A sum of squares for a cluster–Ising model on two triangles that share a side

Each site has a spin ½ with Pauli matrices X, Y, Z, and a string is a product of these. Enclose the lowest eigenvalue E₀ of
  (a) H = −X₁Z₂Z₃ − Z₁X₂Z₃Z₄ − 3Z₁Z₂X₃Z₄ − Z₂Z₃X₄ + X₁X₂ + 2X₁X₃ + X₂X₃ + X₂X₄ + 2X₃X₄
  (b) H = −4X₁Z₂Z₃ − 4Z₁X₂Z₃Z₄ − 4Z₁Z₂X₃Z₄ − 4Z₂Z₃X₄ + Z₁Z₂ + Z₁Z₃ + Z₂Z₃ + Z₂Z₄ + Z₃Z₄

Bounds are rounded outwards (lower ones down, upper ones up). Unless stated otherwise, percentages come from the rounded numbers as printed.

(a) Giving each term its own lowest eigenvalue, E₀ ≥ −13. The aim is to write the energy as a constant plus squares A†A, whose means cannot be negative. H is unchanged by the site permutation (1 4). Average the ground state over the group that this generates, and write ≃ between operators that then have equal means. Then H ≃ −2X₁Z₂Z₃ − Z₁X₂Z₃Z₄ − 3Z₁Z₂X₃Z₄ + 2X₁X₂ + 4X₁X₃ + X₂X₃. In A†A, two strings with real coefficients leave a cross term only if they commute, and a relative factor i reverses that. Take
  A₁ = 7 − 3Z₁X₂Z₃Z₄ + 4X₁X₂ − 3Z₁Y₃Y₄
    A₁² = 83 − 42Z₁X₂Z₃Z₄ + 56X₁X₂ − 42Z₁Y₃Y₄ − 18X₂X₃X₄ ≃ 83 − 42Z₁X₂Z₃Z₄ + 56X₁X₂ − 42Y₁Y₃Z₄ − 18X₁X₂X₃
  A₂ = Z₁X₂Z₃Z₄ + 6X₃ + 4iZ₁Z₃Y₄ − 2iZ₁Y₂X₃Z₄ − 8iZ₁Z₂X₃Y₄ − 12Z₁Z₂Z₄
    A₂†A₂ = 265 + 40X₂X₄ + 48Z₁Y₃Y₄ − 144Z₁Z₂X₃Z₄ − 96Z₂Z₃X₄ + 48X₂X₃ + 192X₃X₄ ≃ 265 + 40X₁X₂ + 48Y₁Y₃Z₄ − 144Z₁Z₂X₃Z₄ − 96X₁Z₂Z₃ + 48X₂X₃ + 192X₁X₃
Let W = A₁² + A₂†A₂, and compare it with the energy term by term:
operator | coefficient in W | in 48H
X₁Z₂Z₃ | −96 | −96
Z₁X₂Z₃Z₄ | −42 | −48
Z₁Z₂X₃Z₄ | −144 | −144
X₁X₂ | 56 + 40 = 96 | 96
X₁X₃ | 192 | 192
X₂X₃ | 48 | 48
Y₁Y₃Z₄ | −42 + 48 = 6 | 0
X₁X₂X₃ | −18 | 0
1 | 83 + 265 = 348 | 0
So 48H ≃ W − 348 − 6Z₁X₂Z₃Z₄ − 6Y₁Y₃Z₄ + 18X₁X₂X₃. As ⟨W⟩ ≥ 0 and no string's mean exceeds 1 in size, E₀ ≥ (−348 − 6 − 6 − 18)/48 = −63/8 = −7.875.

For an upper bound, start from the state with X₁Z₂Z₃ = Z₂Z₃X₄ = Z₁Z₂X₃Z₄ = Z₁X₂Z₃Z₄ = 1. With c = cos θ and s = sin θ, U = exp(iθG/2) has U†PU = cP + i·sPG if P anticommutes with G. Apply U in turn for
  G = Z₂Y₃, c₁ = 4/5, s₁ = 3/5
  G = Z₁Z₃Y₄, c₂ = 15/17, s₂ = 8/17
Only products of the fixed strings have nonzero means in the starting state, so ⟨X₁Z₂Z₃⟩ = ⟨Z₂Z₃X₄⟩ = c₁c₂ = 12/17, ⟨Z₁X₂Z₃Z₄⟩ = c₂ = 15/17, ⟨Z₁Z₂X₃Z₄⟩ = c₁ = 4/5, ⟨X₁X₂⟩ = ⟨X₂X₄⟩ = −s₂ = −8/17, ⟨X₁X₃⟩ = ⟨X₃X₄⟩ = −s₁ = −3/5, ⟨X₂X₃⟩ = s₁s₂ = 24/85. This gives ⟨H⟩ = −12/17 − 15/17 − 3·(4/5) − 12/17 − 8/17 + 2·(−3/5) + 24/85 − 8/17 + 2·(−3/5) = −659/85 ≤ −7.7529.

Hence −7.875 ≤ E₀ ≤ −7.7529, a gap of 1.6% of the trial energy's depth below the spectrum's mean (at 0). Numerically (uncertified) E₀ ≈ −7.7549, so the lower bound has 98% of the slack. Of the unrounded lower bound's slack in the ground state, in shares rounded to add up, the squares in turn hold 11%, 65%, and the leftover terms 24%.

(b) Term by term, E₀ ≥ −21. H is unchanged by the site permutations (1 4) and (2 3). Average the ground state over the group that these generate, and write ≃ between operators that then have equal means. Then H ≃ −8X₁Z₂Z₃ − 8Z₁Z₂X₃Z₄ + 4Z₁Z₂ + Z₂Z₃. Take
  A₁ = 1 + 7Z₂Z₃ + Z₃Z₄ − 7iZ₁Y₂Z₄ + Z₁Z₂X₄
    A₁†A₁ = 101 + 14Z₂Z₃ + 2Z₃Z₄ + 2Z₁Z₂X₄ + 14Z₂Z₄ − 98Z₁X₂Z₃Z₄ + 14Z₁Z₃X₄ ≃ 101 + 14Z₂Z₃ + 16Z₁Z₂ + 16Z₁Z₂X₄ − 98Z₁Z₂X₃Z₄
  A₂ = 2 + X₁Z₂Z₃ − 7Z₂Z₃X₄ + 4X₁X₄ − Z₁Z₂X₄ − Z₁Z₃X₄
    A₂² = 72 − 52X₁Z₂Z₃ − 20Z₂Z₃X₄ + 2X₁X₄ − 4Z₁Z₂X₄ − 4Z₁Z₃X₄ + 14Z₁Z₃ + 14Z₁Z₂ + 2Z₂Z₃ ≃ 72 − 72X₁Z₂Z₃ + 2X₁X₄ − 8Z₁Z₂X₄ + 28Z₁Z₂ + 2Z₂Z₃
Let W = A₁†A₁ + 2A₂²:
operator | in W | in 18H
X₁Z₂Z₃ | 2·(−72) = −144 | −144
Z₁Z₂X₃Z₄ | −98 | −144
Z₁Z₂ | 16 + 2·28 = 72 | 72
Z₂Z₃ | 14 + 2·2 = 18 | 18
Z₁Z₂X₄ | 16 + 2·(−8) = 0 | 0
X₁X₄ | 2·2 = 4 | 0
1 | 101 + 2·72 = 245 | 0
So 18H ≃ W − 245 − 46Z₁Z₂X₃Z₄ − 4X₁X₄. Thus E₀ ≥ (−245 − 46 − 4)/18 = −295/18 ≥ −16.3889.

For an upper bound, take the state with X₁Z₂Z₃ = Z₂Z₃X₄ = Z₁Z₂X₃Z₄ = Z₁X₂Z₃Z₄ = 1. Only products of the fixed strings have nonzero means, so ⟨Z₁Z₂⟩ = ⟨Z₁Z₃⟩ = ⟨Z₂Z₃⟩ = ⟨Z₂Z₄⟩ = ⟨Z₃Z₄⟩ = 0. This gives ⟨H⟩ = −4 − 4 − 4 − 4 = −16.

Hence −16.3889 ≤ E₀ ≤ −16, a gap of 2.4% of the trial energy's depth below the spectrum's mean (at 0). Numerically E₀ ≈ −16.2728, so the upper bound has 70% of the slack. The squares hold 7%, 51%, and the leftover terms 42%.